The sixth electron miniband of a nonpolar ZnO/MgZnO superlattice with ten layers in 17.2 nm

At zero in-plane momentum, an electron's envelope u(z) has H = −(d/dz) p (d/dz) + V, with p = (38.1/m) meV nm² for a relative mass m. These model layers repeat without end:

layer | material | d (nm) | V (meV) | m
1 | Mg0.3Zn0.7O | 1.5 | 420 | 0.3
2 | ZnO | 2 | 0 | 0.24
3 | Mg0.3Zn0.7O | 1.2 | 420 | 0.3
4 | ZnO | 3 | 0 | 0.24
5 | Mg0.3Zn0.7O | 0.5 | 420 | 0.3
6 | ZnO | 2.5 | 0 | 0.24
7 | Mg0.3Zn0.7O | 1 | 420 | 0.3
8 | ZnO | 2 | 0 | 0.24
9 | Mg0.3Zn0.7O | 0.5 | 420 | 0.3
10 | ZnO | 3 | 0 | 0.24

Enclose miniband 6 for all Bloch vectors, in meV.

All bounds are rounded outwards (lower ones down, upper ones up). Widths, gaps and percentages come from the printed bounds.

A free (Neumann) cut lets u jump, so it can only lower the levels. A hard (Dirichlet) one forces u = 0, and can only raise them. Neither leaves any dependence on the Bloch vector. Cutting all ten interfaces leaves boxes with levels V + p(jπ/d)², from j = 0 if free and j = 1 if hard. Here p ≈ 127.0, 158.75, 127.0, 158.75, 127.0, 158.75, 127.0, 158.75, 127.0, 158.75 and pπ²/d² ≈ 557.1, 391.7, 870.4, 174.1, 5014, 250.7, 1253, 391.7, 5014, 174.1. Rounded outwards, the free levels start 0, 0, 0, 0, 0, 174, 174 and the hard ones 175, 175, 251, 392, 392, 697, 697.

Cutting through the middles of layers 1, 3, 5, 7 and 9 leaves five wells.

between layers | lowest free levels ≥ | lowest hard levels ≤
1 and 3 | 114.2, 407.7 | 158.0, 628.0
3 and 5 | 56.3, 249.8, 587.1 | 106.4, 426.7
5 and 7 | 67.3, 309.6 | 145.4, 584.8
7 and 9 | 85.5, 403.7 | 202.5, 816.7
9 and 1 | 58.0, 254.9 | 103.3, 412.5, 919.9

Sorted, these put miniband 6 in [249.8, 412.5] and miniband 7 above 254.9, which doesn't separate them.

Each level is certified by a count. A layer's solution with end values u and w gives ⟨H − E⟩ = a(u² + w²) − 2buw, where q = √(|E − V|/p), a = pq cot qd and b = pq/sin qd (hyperbolic if E < V). Adding these forms gives an exact Schur complement, a cyclic matrix in which neighbouring interfaces couple by −b (the last by +b if u is antiperiodic). So the levels below E number Σ ⌊qd/π⌋, over layers with E > V, plus that matrix's negative pivots (Wittrick–Williams).

By Floquet theory the bottom of miniband 6 is the sixth antiperiodic level. At E = 292, with p and q unrounded in the later columns:

layer | E − V | q | qd | a | b
1 | −128 | 1.0039 | 1.506 | 140.695 | 59.491
2 | 292 | 1.3562 | 2.712 | −470.541 | 517.459
3 | −128 | 1.0039 | 1.205 | 152.677 | 83.991
4 | 292 | 1.3562 | 4.069 | 161.539 | −269.165
5 | −128 | 1.0039 | 0.502 | 274.983 | 243.639
6 | 292 | 1.3562 | 3.391 | 846.752 | −873.695
7 | −128 | 1.0039 | 1.004 | 167.050 | 107.934
8 | 292 | 1.3562 | 2.712 | −470.541 | 517.459
9 | −128 | 1.0039 | 0.502 | 274.983 | 243.639
10 | 292 | 1.3562 | 4.069 | 161.539 | −269.165

From the interface before layer 1, the diagonal is 302.234, −329.846, −317.864, 314.216, 436.522, 1121.735, 1013.802, −303.491, −195.558, 436.522 and the corner entry −269.165. These rounded entries have pivots 302, −342, 466, 299, 194, 816, 78.6, −452, 397, 1.6, of the same signs as the exact ones, so the count is 3 + 2 = 5 and the bottom is above 292.

The top of miniband 6 is the sixth periodic level. At E = 297.5:

layer | E − V | q | qd | a | b
1 | −122.5 | 0.9821 | 1.473 | 138.56 | 60.34
2 | 297.5 | 1.3689 | 2.738 | −508.76 | 553.23
3 | −122.5 | 0.9821 | 1.179 | 150.82 | 84.79
4 | 297.5 | 1.3689 | 4.107 | 150.45 | −264.32
5 | −122.5 | 0.9821 | 0.491 | 274.10 | 244.07
6 | 297.5 | 1.3689 | 3.422 | 753.56 | −784.27
7 | −122.5 | 0.9821 | 0.982 | 165.43 | 108.67
8 | 297.5 | 1.3689 | 2.738 | −508.76 | 553.23
9 | −122.5 | 0.9821 | 0.491 | 274.10 | 244.07
10 | 297.5 | 1.3689 | 4.107 | 150.45 | −264.32

From the interface before layer 1, the diagonal is 289.01, −370.20, −357.94, 301.27, 424.55, 1027.66, 918.99, −343.33, −234.66, 424.55 and the corner entry 264.32. These rounded entries have pivots 289, −383, 442, 285, 179, 696, 34.8, −683, 213, −0.21, of the same signs as the exact ones, so the count is 3 + 3 = 6 and the top is below 297.5.

Bisecting on the same count gives the levels for each choice of cut:

cut at | bottom ≥ | top ≤ | excess over the last row's width | time
every interface | 174 | 697 | 9567% | –
every barrier | 249.8 | 412.5 | 2907% | 1.2 s
middle of layer 1 only | 290.39 | 297.53 | 32% | 0.1 s on average
middle of layer 2 only | 148 | 317 | 3024% | –
middle of layer 3 only | 279.4 | 306.9 | 408% | –
middle of layer 4 only | 149 | 308 | 2839% | –
middle of layer 5 only | 272.2 | 316.3 | 715% | –
middle of layer 6 only | 151 | 311 | 2857% | –
middle of layer 7 only | 287.0 | 307.5 | 279% | –
middle of layer 8 only | 148 | 299 | 2691% | –
middle of layer 9 only | 270.5 | 300.8 | 460% | –
middle of layer 10 only | 160 | 309 | 2654% | –
no cut | 292.09 | 297.50 | – | 0.1 s

The free cut in layer 9 loses about 22 at the bottom. Adding γu² just after it and subtracting γu² just before it changes nothing in the uncut crystal, but makes the bound 286.08 at γ = 48, 292.09 at γ = 96 and 282.11 at γ = 190 meV nm. These γ are chosen from the uncut crystal's edge state, as about half, once and twice its p(du/dz)/u ≈ 96.3 there.

With no cut, the bottom is also at most 292.10 and the top at least 297.49, so the width lies in [5.39, 5.41]. Miniband 5 ends in [148.55, 148.56], so the gap below lies in [143.53, 143.55]. Miniband 7 starts in [317.15, 317.16], so the gap above lies in [19.65, 19.67].